Proving Temple's hypothesis for ¹A₁, ³B₂ and ¹B₂ in H₅³⁺ (twisted bow tie, R = 1.25 bohr)

Two electrons move in the continuum around fixed nuclei: the equilateral triangles H(1)–H(2)–H(3) and H(1)–H(4)–H(5), of side R, point in opposite directions from H(1), in perpendicular planes, where R = 1.25. In atomic units Ĥ = h₁ + h₂ + 1/r₁₂, with h = −∇²/2 − 1/r_H(1) − 1/r_H(2) − 1/r_H(3) − 1/r_H(4) − 1/r_H(5). Energies omit the nuclear repulsion, 6·1/1.25 + 4·1/2.339 ≈ 6.510. The point group is D2d, with H(1) at (0, 0, 0) and H(2) at (0.44, −0.44, 1.08) and the others placed by symmetry. In each of the sectors ¹A₁ (totally symmetric), ³B₂ (transforming like z) and ¹B₂, the levels are E₀ ≤ E₁ ≤ …, with each multiplet counted once. How much repulsion must a bound on E₁ keep for Temple's inequality to bound E₀?

Bounds are rounded outwards (lower ones and ρ down, upper ones up). Gaps and widths come from the printed numbers, and the gaps are rounded up.

For a normalized ψ of K symmetrized correlated Gaussians, λ = ⟨Ĥ⟩ is an upper bound and r = (Ĥ − λ)ψ is the residual. If λ < ρ ≤ E₁, then (Ĥ − E₀)(Ĥ − ρ) ≥ 0, which gives Temple's E₀ ≥ λ − ‖r‖²/(ρ − λ). Even with half its kinetic energy, h is certified to stay above −4.4. So with T the electrons' kinetic energy and any s > 0, Ĥ + c ≥ (T + s)/2 for c = 8.8 + s/2. Dividing the product by Ĥ + c discounts the residual's short wavelengths, and gives the weighted bound E₀ ≥ λ − μ(ρ + c)/(ρ − λ) for a certified μ ≥ 2⟨r|(T + s)⁻¹|r⟩. Both norms are rounded up far enough to cover the rounding of λ.

The states of h below −0.56 are counted by the eigenvalues above 1 of its Birman–Schwinger kernel. Expanding that in 1425 Sturmians, with a bound on the rest, shows that eigenvalue number 31 is at most 0.973, so there are only 30: 7×a₁ + 6×b₂ + 7×e + 2×b₁ + a₂. Gaussian orbitals |i⟩ approximate those, and e + 2×a₁ + 2×b₂ + b₁ more, marked °, allow for correlation. Bounds on their residuals prove h ≥ Σ eᵢ|i⟩⟨i| − 0.56(1 − P), where P projects on all 37. These are the main ones used below, with their radius about the centre of charge, their mean inverse distance from each kind of centre (which shows where they sit) and their e:

orbital | √⟨r²⟩ | ⟨1/r_H(1)⟩ | ⟨1/r_H(2)⟩ | e
1a₁ | 1.11 | 1.34 | 0.82 | −3.526
1b₂ | 1.53 | 0.79 | 0.85 | −2.696
2a₁ | 2.11 | 0.87 | 0.61 | −1.746
3a₁ | 2.5 | 0.50 | 0.48 | −1.408
2b₂ | 3.1 | 0.42 | 0.41 | −1.210
3b₂ | 2.8 | 0.44 | 0.41 | −1.181
4a₁ | 4.1 | 0.43 | 0.34 | −0.934
5b₂ | 5.3 | 0.26 | 0.25 | −0.699
7b₂° | 3.2 | 0.64 | 0.56 | −0.331

Without repulsion a configuration has its bare energy, the sum of its e. A state with an electron outside P is only known to lie above −3.526 − 0.56 = −4.086, a ceiling on every bound from these orbitals. Bazley's projection restores part of the repulsion: by Cauchy–Schwarz, 1/r₁₂ is at least the operator that is (Q r₁₂ Q)⁻¹ on a set Q of configurations and 0 elsewhere, so that replacement lowers every level. A bound is set either by an eigenvalue of the matrix inside Q or by something left outside. Q starts from the lowest two configurations. Each later step adds the lowest one outside if that holds the bound down, and otherwise the one that gains most at that step. The first few give a certificate: with their bare energies D on a diagonal and a rounded matrix M ≥ Q r₁₂ Q, completing squares in D + M⁻¹ − x leaves as many negative ones as there are eigenvalues below x. That is done with the exact M⁻¹ and shown rounded, without terms under 0.0005, and rounding M and x can leave it a little below the table's row for the same configurations. The conclusions use each table's last row, and not these short certificates. Each table also shows how far below λ the two bounds on E₀ fall with that ρ, rounded up.

¹A₁ has 9·10/2 (a₁⊗a₁) + 8·9/2 (b₂⊗b₂) + 8·9/2 (e⊗e) + 3·4/2 (b₁⊗b₁) + 1·2/2 (a₂⊗a₂) = 124 configurations. With K = 128 (110 s), λ = −6.2303448, ‖r‖² = 0.0274, s = 2, c = 9.8 and μ = 5.41×10⁻⁶.

added to Q | its bare energy | ρ set by | ρ | ρ − λ | Temple gap | weighted gap
nothing |  | (1b₂)² | −5.392 | 0.8383448 | 0.0327 | 0.0000285
(1a₁)² | −3.526 − 3.526 = −7.052 | (1b₂)² | −5.392 | 0.8383448 | 0.0327 | 0.0000285
(1b₂)² | −2.696 − 2.696 = −5.392 | 1a₁ 2a₁ | −5.272 | 0.9583448 | 0.0286 | 0.0000256
1a₁ 2a₁ | −3.526 − 1.746 = −5.272 | 1a₁ 3a₁ | −4.934 | 1.2963448 | 0.0212 | 0.0000204
1a₁ 3a₁ | −3.526 − 1.408 = −4.934 | Q's matrix | −4.890 | 1.3403448 | 0.0205 | 0.0000199
(2a₁)² | −1.746 − 1.746 = −3.492 | Q's matrix | −4.877 | 1.3533448 | 0.0203 | 0.0000197
1b₂ 2b₂ | −2.696 − 1.210 = −3.906 | Q's matrix | −4.868 | 1.3623448 | 0.0202 | 0.0000196
all 124 |  | Q's matrix | −4.823 | 1.4073448 | 0.0195 | 0.0000192

Dropping the repulsion already gives ρ > λ. For the first three, with x = −4.891:

rows of M | rows of M⁻¹, to four decimals | diagonal of D + M⁻¹ − x
1.437  −0.327  0.403 | 0.7527  0.0979  −0.1230 | −1.4083
−0.327  1.958  −0.443 | 0.0979  0.5489  0.0964 | 0.0479
0.403  −0.443  2.114 | −0.1230  0.0964  0.5167 | 0.1357

The quadratic form is about −1.408(v₁ − 0.069v₂ + 0.087v₃)² + 0.146(v₃ + 0.600v₂)² + 0.0020v₂². Outside Q nothing is below 1a₁ 3a₁ at −4.934, so E₁ ≥ −4.934.

³B₂ has 9·8 (a₁⊗b₂) + 8·7/2 (e⊗e) + 3·1 (b₁⊗a₂) = 103 configurations. With K = 128 (110 s), λ = −5.6885987, ‖r‖² = 0.0224, s = 2, c = 9.8 and μ = 4.87×10⁻⁶.

added to Q | its bare energy | ρ set by | ρ | ρ − λ | Temple gap | weighted gap
nothing |  | 1a₁ 2b₂ | −4.736 | 0.9525987 | 0.0236 | 0.0000259
1a₁ 1b₂ | −3.526 − 2.696 = −6.222 | 1a₁ 2b₂ | −4.736 | 0.9525987 | 0.0236 | 0.0000259
1a₁ 2b₂ | −3.526 − 1.210 = −4.736 | 1a₁ 3b₂ | −4.707 | 0.9815987 | 0.0229 | 0.0000253
1a₁ 3b₂ | −3.526 − 1.181 = −4.707 | 1b₂ 2a₁ | −4.442 | 1.2465987 | 0.0180 | 0.0000210
1b₂ 2a₁ | −2.696 − 1.746 = −4.442 | Q's matrix | −4.415 | 1.2735987 | 0.0176 | 0.0000206
1b₂ 4a₁ | −2.696 − 0.934 = −3.630 | Q's matrix | −4.411 | 1.2775987 | 0.0176 | 0.0000206
1a₁ 5b₂ | −3.526 − 0.699 = −4.225 | Q's matrix | −4.408 | 1.2805987 | 0.0175 | 0.0000206
all 103 |  | Q's matrix | −4.391 | 1.2975987 | 0.0173 | 0.0000204

Dropping the repulsion already gives ρ > λ. For the first three, with x = −4.416:

rows of M | rows of M⁻¹, to four decimals | diagonal of D + M⁻¹ − x
2.08  −0.26  0.14 | 0.4871  0.0394  −0.0211 | −1.3189
−0.26  3.11  −0.20 | 0.0394  0.3262  0.0209 | 0.0062
0.14  −0.20  2.86 | −0.0211  0.0209  0.3521 | 0.0611

The quadratic form is about −1.319(v₁ − 0.030v₂ + 0.016v₃)² + 0.0615(v₃ + 0.329v₂)² + 0.0007v₂². Outside Q nothing is below 1b₂ 2a₁ at −4.442, so E₁ ≥ −4.442.

¹B₂ has 9·8 (a₁⊗b₂) + 8·9/2 (e⊗e) + 3·1 (b₁⊗a₂) = 111 configurations. With K = 128 (110 s), λ = −5.3885921, ‖r‖² = 0.0364, s = 2, c = 9.8 and μ = 1.06×10⁻⁵.

added to Q | its bare energy | ρ set by | ρ | ρ − λ | Temple gap | weighted gap
nothing |  | 1a₁ 2b₂ | −4.736 | 0.6525921 | 0.0558 | 0.0000823
1a₁ 1b₂ | −3.526 − 2.696 = −6.222 | 1a₁ 2b₂ | −4.736 | 0.6525921 | 0.0558 | 0.0000823
1a₁ 2b₂ | −3.526 − 1.210 = −4.736 | 1a₁ 3b₂ | −4.707 | 0.6815921 | 0.0535 | 0.0000793
1a₁ 3b₂ | −3.526 − 1.181 = −4.707 | 1b₂ 2a₁ | −4.442 | 0.9465921 | 0.0385 | 0.0000600
1b₂ 2a₁ | −2.696 − 1.746 = −4.442 | Q's matrix | −4.403 | 0.9855921 | 0.0370 | 0.0000581
1a₁ 5b₂ | −3.526 − 0.699 = −4.225 | Q's matrix | −4.399 | 0.9895921 | 0.0368 | 0.0000579
1a₁ 7b₂° | −3.526 − 0.331 = −3.857 | Q's matrix | −4.394 | 0.9945921 | 0.0366 | 0.0000577
all 111 |  | Q's matrix | −4.373 | 1.0155921 | 0.0359 | 0.0000567

Dropping the repulsion already gives ρ > λ. For the first three, with x = −4.403:

rows of M | rows of M⁻¹, to four decimals | diagonal of D + M⁻¹ − x
1.416  −0.322  0.191 | 0.7288  0.0734  −0.0440 | −1.0902
−0.322  3.081  −0.197 | 0.0734  0.3334  0.0182 | 0.0004
0.191  −0.197  2.835 | −0.0440  0.0182  0.3570 | 0.0530

The quadratic form is about −1.090(v₁ − 0.067v₂ + 0.040v₃)² + 0.0547(v₃ + 0.279v₂)² + 0.0011v₂². Outside Q nothing is below 1b₂ 2a₁ at −4.442, so E₁ ≥ −4.442.

Below, E₀ is enclosed by λ and the smallest gap. Separate Ritz calculations bound E₁ from above. The width of E₀'s enclosure is given relative to the ionization energy (the ion's ground energy, from a separate trial function, less this level's upper bound: −3.525 + 6.230 = 2.705 for ¹A₁, −3.525 + 5.688 = 2.163 for ³B₂, −3.525 + 5.388 = 1.863 for ¹B₂).

sector | leading configurations of E₀ → E₁ (uncertified) | E₀ | width | E₁ | E₁ − E₀
¹A₁ | (1a₁)² (96%) → (1b₂)² (71%) | [−6.2303640, −6.2303448] | 0.00071% | [−4.823, −4.794] | [1.407, 1.437]
³B₂ | 1a₁ 1b₂ (99%) → 1a₁ 2b₂ (85%) | [−5.6886191, −5.6885987] | 0.00094% | [−4.391, −4.382] | [1.297, 1.307]
¹B₂ | 1a₁ 1b₂ (96%) → 1a₁ 2b₂ (87%) | [−5.3886488, −5.3885921] | 0.0030% | [−4.373, −4.353] | [1.015, 1.036]

The second Ritz value of ψ's Gaussians, −4.784 in ¹A₁, −4.349 in ³B₂ and −4.338 in ¹B₂, is above E₁ and would be a false ρ. The lowest triplet is ³B₂, as the same methods give ³E ≥ −5.081, ³A₁ ≥ −4.792, ³B₁ ≥ −4.324 and at least −4.086 in every other sector.